Ising model on the hexagonal lattice of chains, with J₁, J₂ and J₅

The infinite hexagonal lattice of chains consists of the integer points (x, y, z), with metric R² = 3x² + 3xy + 3y² + 2z². Each site has a spin σ = ±1, and H = Σ J σᵢσⱼ, counting each pair once, with couplings labelled by symmetry class.

class | R² | example | pairs per site
1 | 2 | (0,0,0) to (0,0,1) | 1
2 | 3 | (0,0,0) to (1,0,0) | 3
5 | 9 | (0,0,0) to (1,1,0) | 3

Bound the ground-state energy per site, E₀, for (J₁, J₂, J₅) = (−6, −1, 1), (−4, 1, 1), (3, −1, 3) and (5, 1, 1).

With spatial averages C = ⟨σᵢσⱼ⟩, the energy per site is E = J₁C₁ + 3J₂C₂ + 3J₅C₅. An inequality that holds in every state of a small cluster can be averaged over all the cluster's symmetry images. That makes it a linear constraint on these moments in any configuration, periodic or not. Below, a, b, c, … are the values on a cluster's sites, in order, and brackets give the classes of their pairs. Each step adds a constraint that the last optimum violates, and minimizes E again. The steps were picked from a wider search, with the final certificate known.

For (−6, −1, 1), E = −6C₁ − 3C₂ + 3C₅. Term by term, E ≥ −12 at the moments (C₁, C₂, C₅) = (1, 1, −1).
On the triangle a (0,0,0), b (1,0,0), c (1,1,0) [ab, bc in class 2; ac in 5], ⟨(a−b+c)²⟩ = 3 − 4C₂ + 2C₅ ≥ 1, as the sum is odd, so L₁ = 1 − 2C₂ + C₅ ≥ 0. It was −2 at the last optimum; now linear programming gives E ≥ −9 at (1, 0, −1).
On the equilateral triangle a (2,0,0), b (0,1,0), c (1,2,0) [all pairs in class 5], (a+b+c)² ≥ 1 gives L₂ = 1 + 3C₅ ≥ 0. It was −2; now E ≥ −8 at (1, 1/3, −1/3).
The certificate is E + 8 = (3/2)L₁ + (1/2)L₂ + 6(1 − C₁), in which no term is negative. From above, a search of periodic cells suggests σ = −1 only where y ≡ 0, 1 mod 4 (4-site cell). Per cell 0 of 4, 4 of 12 and 8 of 12 pairs are antiparallel, which matches the optimum, so E₀ = −8.
Relative to the ordering energy (a uniformly random configuration’s energy minus this one’s), 8, the gap went 50%, 13%, 0, and dropping one constraint reopens it to 25% (L₁) or 13% (L₂). For general couplings the multipliers are −3J₂/2 on L₁, (J₂ + 2J₅)/2 on L₂ and −J₁ on (1 − C₁). Varying J₅ alone, the proof holds for J₅ ≥ 1/2. Below 1/2 the structure is beaten by σ = +1 everywhere, with moments (1, 1, 1).

For (−4, 1, 1), E = −4C₁ + 3C₂ + 3C₅. With L₁ and L₂, E ≥ −8 at (1, −1, −1/3).
On (0,0,0), (1,0,0), (0,1,0) [all pairs in class 2], (a+b+c)² ≥ 1 gives L₃ = 1 + 3C₂ ≥ 0. It was −2; now E ≥ −6 at (1, −1/3, −1/3).
The certificate is E + 6 = L₂ + L₃ + 4(1 − C₁). Take σ = −1 only where y ≡ 0 mod 2 (2-site cell). Per cell 0 of 2, 4 of 6 and 4 of 6 pairs are antiparallel, which matches the optimum, so E₀ = −6.
Relative to the ordering energy, 6, the gap went 33%, 0, and dropping one constraint reopens it to 33% (L₂) or 33% (L₃). The simpler choice of σ = +1 everywhere has moments (1, 1, 1), so the certificate's nonzero terms are L₂ = 4 and L₃ = 4, and it lies 4 + 4 = 8 above the lower bound.

For (3, −1, 3), E = 3C₁ − 3C₂ + 9C₅. With L₁ to L₃, E ≥ −7 at (−1, 1/3, −1/3).
The certificate is E + 7 = (3/2)L₁ + (5/2)L₂ + 3(1 + C₁). Take σ = −1 only where y + 2z ≡ 0, 1 mod 4 (4-site cell). Per cell 4 of 4, 4 of 12 and 8 of 12 pairs are antiparallel, which matches the optimum, so E₀ = −7.
Relative to the ordering energy, 7, dropping one constraint reopens the gap to 29% (L₁) or 71% (L₂). For general couplings the multipliers are −3J₂/2 on L₁, (J₂ + 2J₅)/2 on L₂ and J₁ on (1 + C₁). Varying J₅ alone, the proof holds for J₅ ≥ 1/2. Below 1/2 the structure is beaten by σ = −1 only where z ≡ 0 mod 2 (2-site cell), with moments (−1, 1, 1).

For (5, 1, 1), E = 5C₁ + 3C₂ + 3C₅. With L₁ to L₃, E ≥ −7 at (−1, −1/3, −1/3).
The certificate is E + 7 = L₂ + L₃ + 5(1 + C₁). Take σ = −1 only where y + z ≡ 0 mod 2 (2-site cell). Per cell 2 of 2, 4 of 6 and 4 of 6 pairs are antiparallel, which matches the optimum, so E₀ = −7.
Relative to the ordering energy, 7, dropping one constraint reopens the gap to 29% (L₂) or 29% (L₃). The simpler choice of σ = +1 everywhere has moments (1, 1, 1), so the certificate's nonzero terms are L₂ = 4, L₃ = 4 and 1 + C₁ = 2, and it lies 4 + 4 + 5·2 = 18 above the lower bound.

The searches whose results were kept took 0.6 s.